Temple's bound for H₇⁶⁺ as a piece of the diamond lattice

Nuclei 1–7, each of charge 1, are fixed at (0,0,0), (1,1,1), (2,2,0), (3,3,1), (4,4,0), (5,5,1) and (6,6,0), in units of 2.5/√3. An electron in ℝ³, at distances r₁, …, r₇ from them, has H = −½Δ − 1/r₁ − … − 1/r₇ in atomic units. We enclose its ground energy E from a trial function's mean ⟨H⟩ and variance σ².

Bounds are rounded outwards (lower ones down, upper ones up), and gaps come from the printed numbers. Each basis's ⟨H⟩ and Eckart's numerator are rounded up, and ρ and Eckart's denominator down.

The point group C₂v makes the sites within {1,7}, {2,6} and {3,5} equivalent. The distances, which the sums use unrounded, are
site | to 1 | to 2 | to 3 | to 4 | to 5 | to 6 | to 7 | others' charge/distance, summed | ⟨H⟩ in its 1s orbital
1 | 0 | 2.5 | 4.08 | 6.29 | 8.16 | 10.3 | 12.2 | 1.11 | −1.60
2 | 2.5 | 0 | 2.5 | 4.08 | 6.29 | 8.16 | 10.3 | 1.42 | −1.90
3 | 4.08 | 2.5 | 0 | 2.5 | 4.08 | 6.29 | 8.16 | 1.57 | −2.05
4 | 6.29 | 4.08 | 2.5 | 0 | 2.5 | 4.08 | 6.29 | 1.61 | −2.09

The ground state has no node, so the group leaves it unchanged, and all trial functions below are invariant too. If ρ is at most the next level of that symmetry, then ⟨(H−E)(H−ρ)⟩ ≥ 0, so E ≥ ⟨H⟩ − σ²/(ρ − ⟨H⟩) once ⟨H⟩ < ρ. Birman–Schwinger with N Sturmian shells on each of the 7 sites and a bounded tail certifies these floors under the first three such levels:
N | lowest | second | third | time
2 | −4.52 | −4.51 | −4.50 | 20 ms
4 | −2.70 | −2.60 | −2.49 | 20 ms
6 | −2.36 | −2.18 | −1.99 | 60 ms
8 | −2.27 | −2.04 | −1.83 | 0.2 s
12 | −2.237 | −1.956 | −1.743 | 2.8 s
So take ρ = −1.96.

As a first trial function u, add up
3e^(−0.8rᵢ²) for i = 2,6;
e^(−0.1rᵢ²) + 7e^(−0.8rᵢ²) for i = 3,5;
e^(−0.1r₄²) + 10e^(−0.8r₄²).
With T = −½Δ and V = T − H, normalized u has ⟨T⟩ = 0.468, ⟨V⟩ = 2.620, ‖Tu‖² = 0.766, 2⟨Tu,Vu⟩ = 3.422 and ⟨V²⟩ = 7.747. So ⟨H⟩ is in [−2.152, −2.151] and σ² = ‖Hu‖² − ⟨H⟩² ≈ 0.766 − 3.422 + 7.747 − 4.629, from unrounded integrals, is at most 0.463, which gives E ≥ −2.152 − 0.463/0.191 ≥ −4.58.

Now give each site Gaussians with exponents 0.02×2.5ʲ, j = 0–31 for s, 1–10 for p, 1–6 for d and 2–4 for f, and keep their combinations of that symmetry; the interval integrals take 14 s. Temple uses the Ritz vector, and Lehmann's bound is Temple's maximized over the basis, which grows in j or in angular momentum, whichever gives the smaller σ². The split is the percentage of σ² within 0.12 of a site, from 0.12 to 1.2, and beyond 1.2 (uncertified).
basis | size | ⟨H⟩ | σ² ≤ | split | Temple | Lehmann | its gap/(−E)
s, j≤3 | 16 | −2.152 | 0.336 | 34/53/13 | −3.91 | −3.78 | 73%
s, j≤6 | 28 | −2.211 | 0.246 | 78/17/5 | −3.20 | −3.04 | 37%
s, j≤10 | 44 | −2.213 | 0.0671 | 68/16/16 | −2.48 | −2.47 | 12%
s, j≤15 | 64 | −2.2137 | 0.0260 | 18/40/42 | −2.317 | −2.313 | 4.5%
sp, j≤15 | 134 | −2.2265 | 0.00701 | 68/16/16 | −2.253 | −2.252 | 1.1%
sp, j≤20 | 154 | −2.22653 | 0.00274 | 19/40/41 | −2.2369 | −2.2358 | 0.42%
spd, j≤20 | 220 | −2.22719 | 0.000662 | 73/15/12 | −2.2297 | −2.2295 | 0.10%
spd, j≤25 | 240 | −2.227197 | 0.000245 | 28/40/32 | −2.22812 | −2.22791 | 0.032%
spdf, j≤25 | 282 | −2.227215 | 8.93×10⁻⁵ | 61/20/19 | −2.22755 | −2.22750 | 0.013%
spdf, j≤31 | 306 | −2.227215 | 4.38×10⁻⁵ | 21/41/38 | −2.22738 | −2.22733 | 0.0052%
In the last row Temple's bound is 4.38×10⁻⁵/0.267 ≈ 0.00016 under ⟨H⟩, and beats the Sturmian floor −2.237.

Raising the top exponent from 4.9 to 191 divides σ² by 3.7 and lifts Temple's bound by 0.72, while the unrounded ⟨H⟩ moves by 0.002. A missing cusp costs variance in proportion to (charge × ψ)² at the site. The best ψ has |ψ| = 0.018 at {1,7}, |ψ| = 0.11 at {2,6}, |ψ| = 0.29 at {3,5} and |ψ| = 0.40 at {4}, which, counting every site, predicts shares of <1%, 7%, 48% and 45%; within 0.12 of the sites, the row s, j≤6 has <1%, 7%, 48% and 45%.

Leaving out some of the 306 functions moves the two unrounded bounds as follows:
left out | ⟨H⟩ rises by | Lehmann falls by
j>10 | 8.8×10⁻⁶ | 0.16
exponents up to 0.05 | 2.4×10⁻⁷ | 3.5×10⁻⁶
p | 0.00057 | 0.010
d | 0.00039 | 0.0047
f | 1.9×10⁻⁵ | 0.00042
those on {1,7} | 0.00011 | 0.00039
those on {2,6} | 0.0034 | 0.0034
those on {3,5} | 0.030 | 0.16
those on {4} | 0.025 | 0.032

The second level's floor from N = 4, −2.60, is under E itself and can't serve as ρ. With ρ = −2.18 from N = 6, Temple's last gap would be 0.00093 in place of 0.00016. Ignoring symmetry, ρ couldn't exceed the first excited level, about −2.086 (uncertified), which would widen the gap at least 1.8-fold. Lehmann's method with two levels under ρ = −1.75 gives E ≥ −2.22728. Its floor for the second level of this symmetry, with the second Ritz value, puts that level in [−1.93612, −1.93599], which is [0.29109, 0.29129] above E. By Eckart's inequality, at most (⟨H⟩ − E)/(ρ − E) ≤ 6.5×10⁻⁵/0.267 ≤ 0.00025 of the last Ritz vector's squared norm lies outside the true state. Altogether −2.22728 ≤ E ≤ −2.227215.